BN¹¹⁺ at a bond length of 0.8, lowest π state: bounding the electron's mean position along the axis from both sides by a moment bootstrap

An electron moves around two fixed nuclei on the z axis: A, of charge 7, at z = −0.4, and B, of charge 5, at z = 0.4. Its distances are a from A and b from B. E is the lowest level with angular momentum 1 about the z axis. In atomic units, without the constant Coulomb energy between A and B,
  H = −∇²/2 + V, with V = −7/a − 5/b.
Take it as known from a trial state that E ≤ −11.99321. The trial state's other means are not bounds, however. The task is to bound the electron's mean position along the axis in the exact state, without a basis set.

The configurations are |a − b| ≤ 0.8 ≤ a + b. Let c = (a² + b² − 0.64)/(2ab), the cosine of the angle between the directions to A and B. The lowest state is unique and has no nodes beyond those that its symmetry forces, so it is χ times a function of a and b, where χ = x + iy. As ∇²χ = 0, ∇²(χf) = χΔf, where Δf = ∇²f + 2∇χ·∇f/χ. Then
  |∇a|² = 1, |∇b|² = 1, ∇a·∇b = c, Δa = 4/a, Δb = 4/b.
The quantity to bound is the mean of O = 5a²/8 − 5b²/8. In the trial state, which comes from a large variational calculation, this mean is about −0.160 (computed).

Let ψ be the lowest state, ⟨X⟩ the mean of X with weight |ψ|², and g = ∇ ln(ψ/χ). For any function f, ⟨f(H − E)⟩ = 0, which after integrating by parts reads
  ⟨f|g|²/2 + f(V − E) − Δf/4⟩ = 0.
For any vector field Y, integrating by parts gives
  ⟨Y·g + div Y/2⟩ = 0,
where div includes the weight |χ|², so that div(h∇v) = ∇h·∇v + hΔv. Here Y and ∇f must stay bounded near the charges, have no jumps, and grow at most like a power, so that no boundary term is left. The bootstrap keeps a few of these identities, forgets that they come from a wave function, and allows any probability distribution of the configuration and of g that satisfies them. The bound is the most extreme mean of any allowed distribution. An identity that this distribution already satisfies can't improve it alone. One that it violates may not either, if other distributions tie with it. To prove a bound, add the identities with multipliers, so that f and Y become sums. Completing the square in g gives
  ⟨f(V − E) − Δf/4 + div Y/2 − |Y|²/(2f)⟩ ≤ 0, provided that f ≥ 0.
As f ≥ 0, this stays true with E raised to −11.99321. Call the function in these brackets U. Then if O + U ≥ C everywhere, ⟨O⟩ ≥ C, and if O − U ≤ C everywhere, ⟨O⟩ ≤ C. “Proved” means that this was verified rigorously for all configurations by Bernstein subdivision. Proved bounds are rounded outwards. Limits are for ε → 0⁺, and a vanishing probability can still add to a mean that is large there. The distributions are rounded, so they meet even the kept identities only to within about 3% of their terms.

Each round scans a list of 27 simple identities for single additions, taking each f with its matching Y. It also looks for groups, by adding all the identities up to some degree and, if they gain, dropping the least useful in turn. It sets aside additions that gain too little, are numerically doubtful, or would bring more than 6 new identities or 14 in all. Of the rest it keeps the one with the largest estimate of ln(old gap/new gap)/(n + 1), even if another has a better bound. Here n is the number of identities added, and the gap is to the trial state's mean of O. Any other additions shown are picked afterwards, and only if their bounds are worse and don't nearly tie. The tests on the distributions also come afterwards, and play no part in the choice.

First the lower bound. Start with (1), (2) and (3):
  (1) f = 1: ⟨|g|²⟩/2 − 7⟨1/a⟩ − 5⟨1/b⟩ − E = 0.
  (2) Y = ∇a: ⟨∇a·g⟩ + 2⟨1/a⟩ = 0.
  (3) Y = ∇b: ⟨∇b·g⟩ + 2⟨1/b⟩ = 0.
No bound is found with these alone, so the search first adds (4) and (5):
  (4) f = b: ⟨b|g|²⟩/2 − ⟨1/b⟩ − 5 − 7⟨b/a⟩ − E⟨b⟩ = 0.
  (5) Y = b∇a: ⟨b∇a·g⟩ + 2⟨b/a⟩ + ⟨c⟩/2 = 0.
With f = 0.001 + 0.393b and Y = (1.6b − 0.14)∇a + 0.39∇b, ⟨O⟩ ≥ −0.342 is proved.
The allowed distribution with the smallest ⟨O⟩ is about this one (computed), which no wave function has:
  probability 0.485 at a = 0.48, b = 1.28 (on the axis, on the side of A), with g = −3.79∇a − 0.77∇b
  probability 0.48 at a = 0.67, b = 0.42 (on the side of B), with g = −3.2∇a − 2.35∇b
  probability 0.035 at a = 0.625, b = 0.175 (between A and B, on the side of B), with g = −2.01∇a − 5.59∇b

Round 1. Some of the candidate identities, tested on this distribution with E = −11.99321:
  (6) Y = b∇b: ⟨b∇b·g⟩ + 5/2 = 0.
    Here the left side is −3.31 + 2.50 ≈ −0.81.
  (7) Y = a∇b: ⟨a∇b·g⟩ + 2⟨a/b⟩ + ⟨c⟩/2 = 0.
    Here the left side is −1.87 + 2.15 + 0.22 ≈ 0.50.
Adding identities to those kept so far would give (computed):
  (6): ⟨O⟩ ≥ −0.278
  (7): ⟨O⟩ ≥ −0.281
Keep (6). With f = 0.123 + 0.415b and Y = (2b − 0.007)∇a + (0.74 − 0.2b)∇b, ⟨O⟩ ≥ −0.281 is proved.
The allowed distribution with the smallest ⟨O⟩ is about this one (computed), which no wave function has:
  probability 0.676 at a = 0.47, b = 0.87 (on the side of A), with g = −3.58∇a − 1.17∇b
  probability 0.26 at a = 0.762, b = 0.444 (on the side of B), with g = −2.87∇a − 2.12∇b
  probability 0.064 at a = 1.4, b = 2.2 (on the axis, on the side of A), with g = −4.24∇a − 0.29∇b
  probability 0.12ε at a = ε, b = 0.8 + ε (at A), with g = −3.5∇a − 1.27∇b

Round 2. Some of the candidate identities, tested on this distribution with E = −11.99321:
  (8) f = a: ⟨a|g|²⟩/2 − ⟨1/a⟩ − 7 − 5⟨a/b⟩ − E⟨a⟩ = 0.
    Here the left side is 5.23 − 1.95 − 7.00 − 4.26 + 7.26 ≈ −0.72.
  (9) Y = a∇a: ⟨a∇a·g⟩ + 5/2 = 0.
    Here the left side is −2.35 + 2.50 ≈ 0.15.
  (7) as above.
    Here the left side is −1.78 + 1.70 + 0.20 ≈ 0.12.
  (10) f = ab: ⟨ab|g|²⟩/2 − ⟨a/b⟩ − ⟨b/a⟩ − 5⟨a⟩ − 7⟨b⟩ − ⟨c⟩/2 − E⟨ab⟩ = 0.
    Here the left side is 5.13 − 0.85 − 1.60 − 3.03 − 5.91 − 0.20 + 6.73 ≈ 0.27.
  (11) Y = ab∇a: ⟨ab∇a·g⟩ + 5⟨b⟩/2 + ⟨ac⟩/2 = 0.
    Here the left side is −2.31 + 2.11 + 0.13 ≈ −0.07.
  (12) Y = ab∇b: ⟨ab∇b·g⟩ + 5⟨a⟩/2 + ⟨bc⟩/2 = 0.
    Here the left side is −1.86 + 1.51 + 0.20 ≈ −0.15.
  (13) f = b²: ⟨b²|g|²⟩/2 − 5/2 − 7⟨b²/a⟩ − 5⟨b⟩ − E⟨b²⟩ = 0.
    Here the left side is 8.1 − 2.5 − 10.2 − 4.2 + 10.5 ≈ 1.7.
  (14) Y = b²∇a: ⟨b²∇a·g⟩ + 2⟨b²/a⟩ + ⟨bc⟩ = 0.
    Here the left side is −3.65 + 2.91 + 0.41 ≈ −0.33.
  (15) Y = b²∇b: ⟨b²∇b·g⟩ + 3⟨b⟩ = 0.
    Here the left side is −2.90 + 2.53 ≈ −0.37.
Adding identities to those kept so far would give (computed):
  (10), (11) and (12): ⟨O⟩ ≥ −0.276
  (9): ⟨O⟩ ≥ −0.274
  (7), (8), (9) and (13): ⟨O⟩ ≥ −0.194
  (13), (14) and (15): ⟨O⟩ ≥ −0.264
Keep (7), (8), (9) and (13). Leaving one of them out would give, for example (computed):
  (7), (8) and (9) alone: ⟨O⟩ ≥ −0.266
  (8), (9) and (13) alone: ⟨O⟩ ≥ −0.226
With f = 0.4477 − 0.21a + 0.309b + 0.032b² and Y = (1.042 − 0.8a + 1.7b)∇a + (0.8 + 0.25a − 0.26b)∇b, ⟨O⟩ ≥ −0.196 is proved.
The allowed distribution with the smallest ⟨O⟩ is about this one (computed), which no wave function has:
  probability 0.348 at a = 0.342, b = 0.855 (on the side of A), with g = −3.35∇a − ∇b
  probability 0.34 at a = 0.85, b = 1.19 (on the side of A), with g = −3.5∇a − ∇b
  probability 0.28 at a = 0.68, b = 0.44 (on the side of B), with g = −2.79∇a − 1.91∇b
  probability 0.032 at a = 1.56, b = 0.76 (on the axis, on the side of B), with g = −2.91∇a − 2.66∇b

Round 3. Some of the candidate identities, tested on this distribution with E = −11.99321:
  (11) as above.
    Here the left side is −2.28 + 2.12 + 0.16 ≈ 0.00.
  (14) as above.
    Here the left side is −3.24 + 2.80 + 0.43 ≈ −0.01.
  (15) as above.
    Here the left side is −2.50 + 2.55 ≈ 0.05.
  (10) as above.
    Here the left side is 4.99 − 0.88 − 1.54 − 3.24 − 5.95 − 0.21 + 6.80 ≈ −0.03.
Adding identities to those kept so far would give (computed):
  (11): no gain (meaning under about 1% of what is left to gain)
  (14): ⟨O⟩ ≥ −0.193
  (10), (11), (14) and (15): ⟨O⟩ ≥ −0.180
Keep (10), (11), (14) and (15). Leaving one of them out would give, for example (computed):
  (11), (14) and (15) alone: ⟨O⟩ ≥ −0.185
  (10), (14) and (15) alone: ⟨O⟩ ≥ −0.186
With f = 0.5604 − 0.213a + 0.3b − 0.18ab + 0.205b² and Y = (1.316 − 0.67a + 1.7b − 0.9ab + 0.64b²)∇a + (0.929 + 0.18a − 0.18b + 0.14b²)∇b, ⟨O⟩ ≥ −0.1809 is proved.

Now the upper bound. Start with (1), (2) and (3).
No bound is found with these alone, so the search first adds (7) and (8).
With f = 0.02 + 0.26a and Y = 0.45∇a + (0.9a − 0.1)∇b, ⟨O⟩ ≤ 0.13 is proved.
The allowed distribution with the largest ⟨O⟩ is about this one (computed), which no wave function has:
  probability 0.7 at a = 0.408, b = 0.735 (on the side of A), with g = −3.57∇a − 2.12∇b
  probability 0.3 at a = 1.36, b = 0.56 (on the axis, on the side of B), with g = −1.2∇a − 3.01∇b

Round 1. Some of the candidate identities, tested on this distribution with E = −11.99321:
  (16) f = a²: ⟨a²|g|²⟩/2 − 5/2 − 5⟨a²/b⟩ − 7⟨a⟩ − E⟨a²⟩ = 0.
    Here the left side is 6.02 − 2.50 − 5.75 − 4.86 + 8.05 ≈ 0.96.
  (17) Y = a²∇a: ⟨a²∇a·g⟩ + 3⟨a⟩ = 0.
    Here the left side is −2.78 + 2.08 ≈ −0.70.
  (6) as above.
    Here the left side is −2.00 + 2.50 ≈ 0.50.
  (5) as above.
    Here the left side is −2.67 + 2.77 + 0.19 ≈ 0.29.
  (4) as above.
    Here the left side is 6.36 − 1.49 − 5.00 − 9.69 + 8.19 ≈ −1.63.
  (18) Y = a²∇b: ⟨a²∇b·g⟩ + 2⟨a²/b⟩ + ⟨ac⟩ = 0.
    Here the left side is −2.63 + 2.30 + 0.44 ≈ 0.11.
Adding identities to those kept so far would give (computed):
  (6): ⟨O⟩ ≤ 0.081
  (5): ⟨O⟩ ≤ 0.060
  (4), (5) and (6): ⟨O⟩ ≤ 0.058
  (16), (17) and (18): ⟨O⟩ ≤ −0.023
Keep (16), (17) and (18). Leaving one of them out would give, for example (computed):
  (16) and (17) alone: ⟨O⟩ ≤ 0.041
  (16) and (18) alone: ⟨O⟩ ≤ −0.019
With f = 0.2567 − 0.046a + 0.3a² and Y = (0.877 + 0.2a²)∇a + (0.15 + 0.3a + a²)∇b, ⟨O⟩ ≤ −0.019 is proved.
The allowed distribution with the largest ⟨O⟩ is about this one (computed), which no wave function has:
  probability 0.549 at a = 0.438, b = 0.758 (on the side of A), with g = −3.11∇a − 1.61∇b
  probability 0.44 at a = 0.995, b = 0.756 (on the side of B), with g = −2.12∇a − 2.83∇b
  probability 0.011 at a = 0.1, b = 0.9 (on the axis, on the side of A), with g = −3.45∇a − 0.74∇b
  probability 0.22ε at a = 0.8 + ε, b = ε (at B), with g = −2.44∇a − 2.5∇b

Round 2. Some of the candidate identities, tested on this distribution with E = −11.99321:
  (5) as above.
    Here the left side is −2.75 + 2.77 + 0.19 ≈ 0.21.
  (6) as above.
    Here the left side is −2.33 + 2.50 ≈ 0.17.
  (9) as above.
    Here the left side is −2.51 + 2.50 ≈ −0.01.
Adding identities to those kept so far would give (computed):
  (5): ⟨O⟩ ≤ −0.063
  (5) and (6): ⟨O⟩ ≤ −0.091
  (9): no gain
  (6): ⟨O⟩ ≤ −0.028
Keep (5) and (6). With f = 0.401 + 0.045a + 0.143a² and Y = (0.88 + 0.69b − 0.07a²)∇a + (0.69 + 0.33a − 0.3b + 0.6a²)∇b, ⟨O⟩ ≤ −0.088 is proved.
The allowed distribution with the largest ⟨O⟩ is about this one (computed), which no wave function has:
  probability 0.462 at a = 0.44, b = 0.77 (on the side of A), with g = −3.12∇a − 1.61∇b
  probability 0.23 at a = 0.78, b = 1.1 (on the side of A), with g = −3.05∇a − 1.88∇b
  probability 0.15 at a = 1.23, b = 0.91 (on the side of B), with g = −2.08∇a − 2.57∇b
  probability 0.15 at a = 0.8, b = 0.29 (on the side of B), with g = −1.96∇a − 2.37∇b
  probability 0.008 at a = 0.06, b = 0.74 (between A and B, on the side of A), with g = −3.44∇a − 1.21∇b

Round 3. Some of the candidate identities, tested on this distribution with E = −11.99321:
  (9) as above.
    Here the left side is −2.52 + 2.50 ≈ −0.02.
  (13) as above.
    Here the left side is 6.13 − 2.50 − 8.18 − 3.97 + 8.32 ≈ −0.20.
  (14) as above.
    Here the left side is −2.70 + 2.34 + 0.36 ≈ 0.00.
  (15) as above.
    Here the left side is −2.27 + 2.38 ≈ 0.11.
  (4) as above.
    Here the left side is 6.76 − 1.50 − 5.00 − 9.78 + 9.53 ≈ 0.01.
Adding identities to those kept so far would give (computed):
  (9): ⟨O⟩ ≤ −0.094
  (13), (14) and (15): ⟨O⟩ ≤ −0.118
  (4): no gain
Keep (13), (14) and (15). Leaving one of them out would give, for example (computed):
  (13) and (14) alone: ⟨O⟩ ≤ −0.111
  (13) and (15) alone: ⟨O⟩ ≤ −0.093
With f = 0.4705 − 0.002a + 0.21a² − 0.154b² and Y = (0.902 + 1.3b + 0.03a² − b²)∇a + (0.9 + 0.22a − 0.9b + 0.82a² + 0.15b²)∇b, ⟨O⟩ ≤ −0.116 is proved.
The allowed distribution with the largest ⟨O⟩ is left out, because once rounded it would make an addition that gains look useless.

Round 4. Adding identities to those kept so far would give (computed):
  (9): no gain
  (11): ⟨O⟩ ≤ −0.129
  (12): ⟨O⟩ ≤ −0.119
Keep (11). With f = 0.4446 + 0.102a + 0.22a² − 0.18b² and Y = (0.724 + 1.84b + 0.07a² + 0.5ab − 1.55b²)∇a + (1.04 + 0.5a − 1.3b + 0.65a² + 0.3b²)∇b, ⟨O⟩ ≤ −0.127 is proved.

Together, −0.1809 ≤ ⟨O⟩ ≤ −0.127.